The order of the low levels of LiH₂³⁺ (line, R = 1.25 bohr)

Two electrons move in the continuum around fixed nuclei: H(1), Li and H(2) lie on a line in that order, with spacing R, where R = 1.25. In atomic units Ĥ = h₁ + h₂ + 1/r₁₂, with h = −∇²/2 − 1/r_H(1) − 3/r_Li − 1/r_H(2). Energies omit the nuclear repulsion, 2·3/1.25 + 1/2.5 = 5.2. The point group is D∞h, of whose rotations about the z axis only multiples of 45° are used to sort the states. Levels are numbered 1¹Σg⁺, 2¹Σg⁺, … in each sector. How much of their order can be proved?

Bounds are rounded outwards (lower ones down, upper ones up). Gaps come from the printed numbers.

The states of h below −0.63 are counted by the eigenvalues above 1 of its Birman–Schwinger kernel. Expanding that in 1950 Sturmians, with a bound on the rest, shows that eigenvalue number 31 is at most 0.929, so there are only 30: 6×σg + 4×σu + 4×πu + 2×πg + 2×δg + δu + φu. Gaussian orbitals |i⟩ approximate those, and 3×σg + 2×πu + πg + 2×σu + δg more allow for correlation. Bounds on their residuals prove h ≥ Σ eᵢ|i⟩⟨i| − 0.63(1 − P), where P projects on all 43. These are the main ones used below, with their radius about the centre of charge, their mean inverse distance from each kind of centre (which shows where they sit) and their e:

orbital | √⟨r²⟩ | ⟨1/r_H(1)⟩ | ⟨1/r_Li⟩ | e
1σg | 0.577 | 0.81 | 3.00 | −6.105
1σu | 1.38 | 1.01 | 0.91 | −2.914
2σg | 1.67 | 0.85 | 1.00 | −2.462
1πu | 1.47 | 0.62 | 0.90 | −2.307
3σg | 2.1 | 0.64 | 0.59 | −1.562
1πg | 2.4 | 0.52 | 0.52 | −1.367
2σu | 3.0 | 0.47 | 0.48 | −1.293
1δg | 2.6 | 0.41 | 0.48 | −1.232
4σg | 3.4 | 0.39 | 0.48 | −1.154
2πu | 3.2 | 0.37 | 0.46 | −1.153

Without repulsion a configuration has its bare energy, the sum of its e. A state with an electron outside P is only known to lie above −6.105 − 0.63 = −6.735, a ceiling on every bound from these orbitals. Bazley's projection restores part of the repulsion: by Cauchy–Schwarz, 1/r₁₂ is at least the operator that is (Q r₁₂ Q)⁻¹ on a set Q of configurations and 0 elsewhere, so that replacement lowers every level. Here Q holds all 1849 products, and the true Ĥ in the same space gives upper bounds (44 s). Each gap is relative to the level's distance below the one-electron ion at −6.104.

level | leading configuration (uncertified) | its bare energy | lower | upper | gap
1¹Σg⁺ | (1σg)² 97% | −6.105 − 6.105 = −12.210 | −10.611 | −10.479 | 3.0%
1³Σu⁺ | 1σg 1σu 98% | −6.105 − 2.914 = −9.019 | −8.263 | −8.250 | 0.61%
1¹Σu⁺ | 1σg 1σu 96% | −6.105 − 2.914 = −9.019 | −8.160 | −8.130 | 1.5%
1³Σg⁺ | 1σg 2σg 98% | −6.105 − 2.462 = −8.567 | −7.911 | −7.901 | 0.56%
2¹Σg⁺ | 1σg 2σg 91% | −6.105 − 2.462 = −8.567 | −7.775 | −7.722 | 3.3%
1³Πu | 1σg 1πu 96% | −6.105 − 2.307 = −8.412 | −7.685 | −7.673 | 0.76%
1¹Πu | 1σg 1πu 92% | −6.105 − 2.307 = −8.412 | −7.610 | −7.585 | 1.7%
2³Σg⁺ | 1σg 3σg 94% | −6.105 − 1.562 = −7.667 | −7.147 | −7.136 | 1.1%
3¹Σg⁺ | 1σg 3σg 92% | −6.105 − 1.562 = −7.667 | −7.143 | −7.130 | 1.3%
1³Πg | 1σg 1πg 93% | −6.105 − 1.367 = −7.472 | −7.007 | −6.997 | 1.1%
1¹Πg | 1σg 1πg 93% | −6.105 − 1.367 = −7.472 | −7.005 | −6.994 | 1.2%
2³Σu⁺ | 1σg 2σu 91% | −6.105 − 1.293 = −7.398 | −6.996 | −6.984 | 1.4%
2¹Σu⁺ | 1σg 2σu 85% | −6.105 − 1.293 = −7.398 | −6.973 | −6.952 | 2.5%
1³Δg | 1σg 1δg 91% | −6.105 − 1.232 = −7.337 | −6.913 | −6.903 | 1.3%
1¹Δg | 1σg 1δg 91% | −6.105 − 1.232 = −7.337 | −6.912 | −6.901 | 1.4%
3³Σg⁺ | 1σg 4σg 89% | −6.105 − 1.154 = −7.259 | −6.906 | −6.894 | 1.5%
2³Πu | 1σg 2πu 85% | −6.105 − 1.153 = −7.258 | −6.875 | −6.864 | 1.4%
4¹Σg⁺ | 1σg 4σg 76% | −6.105 − 1.154 = −7.259 | −6.873 | −6.844 | 3.9%
2¹Πu | 1σg 2πu 76% | −6.105 − 1.153 = −7.258 | −6.851 | −6.832 | 2.6%

The same calculation puts every other level at −6.735 or above, so exactly 6·1 + 4·2 + 5·3 + 4·6 = 53 states lie lower, counting each level's spin and spatial degeneracy. The proved order is 1¹Σg⁺ < 1³Σu⁺ < 1¹Σu⁺ < 1³Σg⁺ < 2¹Σg⁺ < 1³Πu < 1¹Πu < {2³Σg⁺, 3¹Σg⁺} < {1³Πg, 1¹Πg, 2³Σu⁺} < 2¹Σu⁺ < {1³Δg, 1¹Δg, 3³Σg⁺} < {2³Πu, 4¹Σg⁺, 2¹Πu}, with chains of overlapping enclosures in braces. Within braces, 1³Πg lies below 2³Σu⁺; 2³Πu lies below 2¹Πu.

Separate Temple–Lehmann bounds with correlated Gaussians narrow 1¹Σg⁺ to [−10.48898946, −10.48897948], 1³Σu⁺ to [−8.2527716, −8.2527587] and 1¹Σu⁺ to [−8.1342920, −8.1342790].

Where one configuration makes up at least half of both a triplet and a singlet of the same symmetry, the best of these enclosures test Hund's rule. The means are those of the pure configuration in each spin:

configuration | levels | ⟨r₁₂⟩ | ⟨1/r₁₂⟩ | singlet − triplet | lower level
1σg 1σu | 1³Σu⁺, 1¹Σu⁺ | 1.46, 1.31 | 0.799, 0.970 | [0.1184667, 0.1184926] | triplet
1σg 2σg | 1³Σg⁺, 2¹Σg⁺ | 1.66, 1.62 | 0.693, 0.905 | [0.126, 0.189] | triplet
1σg 1πu | 1³Πu, 1¹Πu | 1.51, 1.39 | 0.787, 0.938 | [0.063, 0.100] | triplet
1σg 3σg | 2³Σg⁺, 3¹Σg⁺ | 2.05, 2.05 | 0.568, 0.588 | [−0.007, 0.017] | undecided
1σg 1πg | 1³Πg, 1¹Πg | 2.27, 2.27 | 0.512, 0.521 | [−0.008, 0.013] | undecided
1σg 2σu | 2³Σu⁺, 2¹Σu⁺ | 2.83, 2.81 | 0.444, 0.495 | [0.011, 0.044] | triplet
1σg 1δg | 1³Δg, 1¹Δg | 2.47, 2.46 | 0.472, 0.478 | [−0.009, 0.012] | undecided
1σg 4σg | 3³Σg⁺, 4¹Σg⁺ | 3.27, 3.26 | 0.382, 0.440 | [0.021, 0.062] | triplet
1σg 2πu | 2³Πu, 2¹Πu | 3.06, 3.03 | 0.421, 0.469 | [0.013, 0.043] | triplet